Testing 15 moments of three boson modes

The a are boson annihilation operators. Does any state have these means?
  (a) ⟨a₁a₃⟩ = −0.2, ⟨a₂a₃⟩ = 0, ⟨a₁†a₁⟩ = 0.1, ⟨a₂†a₁⟩ = −0.7, ⟨a₂†a₂⟩ = 1.05, ⟨a₃†a₃⟩ = 1.45, ⟨a₁a₂a₃⟩ = 0.5, ⟨a₁†a₁a₂⟩ = −0.1, ⟨a₂†a₁a₂⟩ = 0.3, ⟨a₂†²a₂²⟩ = 0.7, ⟨a₂†a₂²a₃⟩ = 0.1, ⟨a₂†²a₁a₂⟩ = 0.7, ⟨a₂†a₁a₂a₃⟩ = −0.1, ⟨a₁†a₂†a₁a₂⟩ = 0.15, ⟨a₂†a₃†a₂a₃⟩ = 0.5
  (b) ⟨a₁a₃⟩ = 0.22, ⟨a₂a₃⟩ = 0.18, ⟨a₁†a₁⟩ = 0.68, ⟨a₂†a₁⟩ = 0.22, ⟨a₂†a₂⟩ = 0.18, ⟨a₃†a₃⟩ = 0.84, ⟨a₁a₂a₃⟩ = −0.2, ⟨a₁†a₁a₂⟩ = 0.3, ⟨a₂†a₁a₂⟩ = −0.1, ⟨a₂†²a₂²⟩ = 0, ⟨a₂†a₂²a₃⟩ = 0, ⟨a₂†²a₁a₂⟩ = 0.1, ⟨a₂†a₁a₂a₃⟩ = 0, ⟨a₁†a₂†a₁a₂⟩ = 0.1, ⟨a₂†a₃†a₂a₃⟩ = 0.04
  (c) ⟨a₁a₃⟩ = 0, ⟨a₂a₃⟩ = 0.1, ⟨a₁†a₁⟩ = 0.24, ⟨a₂†a₁⟩ = 0.32, ⟨a₂†a₂⟩ = 0.52, ⟨a₃†a₃⟩ = 0.98, ⟨a₁a₂a₃⟩ = 0.2, ⟨a₁†a₁a₂⟩ = −0.12, ⟨a₂†a₁a₂⟩ = 0.08, ⟨a₂†²a₂²⟩ = 0.08, ⟨a₂†a₂²a₃⟩ = 0.1, ⟨a₂†²a₁a₂⟩ = 0.12, ⟨a₂†a₁a₂a₃⟩ = 0, ⟨a₁†a₂†a₁a₂⟩ = 0.18, ⟨a₂†a₃†a₂a₃⟩ = 0.38
  (d) ⟨a₁a₃⟩ = 0.04, ⟨a₂a₃⟩ = 0.12, ⟨a₁†a₁⟩ = 0.56, ⟨a₂†a₁⟩ = 0.6, ⟨a₂†a₂⟩ = 0.92, ⟨a₃†a₃⟩ = 0.6, ⟨a₁a₂a₃⟩ = 0, ⟨a₁†a₁a₂⟩ = −0.2, ⟨a₂†a₁a₂⟩ = 0.12, ⟨a₂†²a₂²⟩ = 0.16, ⟨a₂†a₂²a₃⟩ = 0, ⟨a₂†²a₁a₂⟩ = 0.34, ⟨a₂†a₁a₂a₃⟩ = 0, ⟨a₁†a₂†a₁a₂⟩ = 0.36, ⟨a₂†a₃†a₂a₃⟩ = 0.36

(a) For A = x₁·a₁ + x₂·a₂†a₁ + x₃·a₂†a₂ + x₄·a₂†a₃† with real x, every state has ⟨A†A⟩ = xᵀMx ≥ 0. Here Mᵢⱼ is the real part of ⟨Oᵢ†Oⱼ⟩, for the operators O in A. The given means are real, so the adjoint of each operator has the same mean:
  M₁₁ = ⟨a₁†a₁⟩; M₁₂ = ⟨a₁†a₁a₂⟩; M₁₃ = ⟨a₂†a₁a₂⟩; M₁₄ = ⟨a₁a₂a₃⟩
  M₂₂ = ⟨a₁†a₁⟩ + ⟨a₁†a₂†a₁a₂⟩; M₂₃ = ⟨a₂†a₁⟩ + ⟨a₂†²a₁a₂⟩; M₂₄ = ⟨a₁a₃⟩ + ⟨a₂†a₁a₂a₃⟩
  M₃₃ = ⟨a₂†a₂⟩ + ⟨a₂†²a₂²⟩; M₃₄ = ⟨a₂a₃⟩ + ⟨a₂†a₂²a₃⟩
  M₄₄ = 1 + ⟨a₂†a₂⟩ + ⟨a₃†a₃⟩ + ⟨a₂†a₃†a₂a₃⟩
With the given numbers, M = [[0.1, −0.1, 0.3, 0.5], [−0.1, 0.25, 0, −0.3], [0.3, 0, 1.75, 0.1], [0.5, −0.3, 0.1, 4]]. No principal 2 × 2 minor is negative. Completing squares,
  20xᵀMx = (1/5)(−2x₁ + 5x₂ − 6x₄)² + (2/15)(3x₁ + 15x₃ + 19x₄)² + (1/5)(5x₃ − 36x₄)² − (3518/15)x₄².

The squared forms are independent, so a negative coefficient makes xᵀMx negative for some x, and no state has these means. For example, A = 6a₁ + a₂†a₁ − a₂†a₃† − a₂†a₂ demands 1 − 2⟨a₂†a₁⟩ − 2⟨a₁a₃⟩ + 37⟨a₁†a₁⟩ + 2⟨a₂a₃⟩ + 2⟨a₂†a₂⟩ + ⟨a₃†a₃⟩ − 12⟨a₁a₂a₃⟩ − 12⟨a₂†a₁a₂⟩ + 12⟨a₁†a₁a₂⟩ − 2⟨a₂†a₁a₂a₃⟩ − 2⟨a₂†²a₁a₂⟩ + ⟨a₁†a₂†a₁a₂⟩ + ⟨a₂†a₃†a₂a₃⟩ + 2⟨a₂†a₂²a₃⟩ + ⟨a₂†²a₂²⟩ ≥ 0, but 1 − 2·(−0.7) − 2·(−0.2) + 37·0.1 + 2·1.05 + 1.45 − 12·0.5 − 12·0.3 + 12·(−0.1) − 2·(−0.1) − 2·0.7 + 0.15 + 0.5 + 2·0.1 + 0.7 = −0.4.

(b) With the given numbers, M = [[0.68, 0.3, −0.1, −0.2], [0.3, 0.78, 0.32, 0.22], [−0.1, 0.32, 0.18, 0.18], [−0.2, 0.22, 0.18, 2.06]]. Completing squares,
  50xᵀMx = (1/9)(−5x₁ + 16x₂ + 9x₃ + 9x₄)² + (5/171)(43x₁ + 19x₂ − 9x₄)² + (1/33079)(120x₁ + 1741x₄)² − (40526/1741)x₁².

No state has these means: A = a₁ − a₂†a₁ + 2a₂†a₂ demands −4⟨a₂†a₁⟩ + 2⟨a₁†a₁⟩ + 4⟨a₂†a₂⟩ + 4⟨a₂†a₁a₂⟩ − 2⟨a₁†a₁a₂⟩ − 4⟨a₂†²a₁a₂⟩ + ⟨a₁†a₂†a₁a₂⟩ + 4⟨a₂†²a₂²⟩ ≥ 0, but −4·0.22 + 2·0.68 + 4·0.18 + 4·(−0.1) − 2·0.3 − 4·0.1 + 0.1 = −0.1.

(c) With the given numbers, M = [[0.24, −0.12, 0.08, 0.2], [−0.12, 0.42, 0.44, 0], [0.08, 0.44, 0.6, 0.2], [0.2, 0, 0.2, 2.88]]. Completing squares,
  50xᵀMx = (1/21)(−6x₁ + 21x₂ + 22x₃)² + (1/126)(36x₁ + 36x₃ + 35x₄)² + (2417/18)x₄² − (10/3)x₃².

No state has these means: A = a₁ + a₂†a₁ − a₂†a₂ demands −2⟨a₂†a₁⟩ + 2⟨a₁†a₁⟩ + ⟨a₂†a₂⟩ − 2⟨a₂†a₁a₂⟩ + 2⟨a₁†a₁a₂⟩ − 2⟨a₂†²a₁a₂⟩ + ⟨a₁†a₂†a₁a₂⟩ + ⟨a₂†²a₂²⟩ ≥ 0, but −2·0.32 + 2·0.24 + 0.52 − 2·0.08 + 2·(−0.12) − 2·0.12 + 0.18 + 0.08 = −0.02.

(d) With the given numbers, M = [[0.56, −0.2, 0.12, 0], [−0.2, 0.92, 0.94, 0.04], [0.12, 0.94, 1.08, 0.12], [0, 0.04, 0.12, 2.88]]. Completing squares,
  50xᵀMx = (1/7)(14x₁ − 5x₂ + 3x₃)² + (1/36)(x₂ + 3x₃ + 72x₄)² + (13/28476)(317x₂ + 339x₃)² − (1178/339)x₂².

No state has these means: A = a₁ + 2a₂†a₁ − 2a₂†a₂ demands −8⟨a₂†a₁⟩ + 5⟨a₁†a₁⟩ + 4⟨a₂†a₂⟩ − 4⟨a₂†a₁a₂⟩ + 4⟨a₁†a₁a₂⟩ − 8⟨a₂†²a₁a₂⟩ + 4⟨a₁†a₂†a₁a₂⟩ + 4⟨a₂†²a₂²⟩ ≥ 0, but −8·0.6 + 5·0.56 + 4·0.92 − 4·0.12 + 4·(−0.2) − 8·0.34 + 4·0.36 + 4·0.16 = −0.24.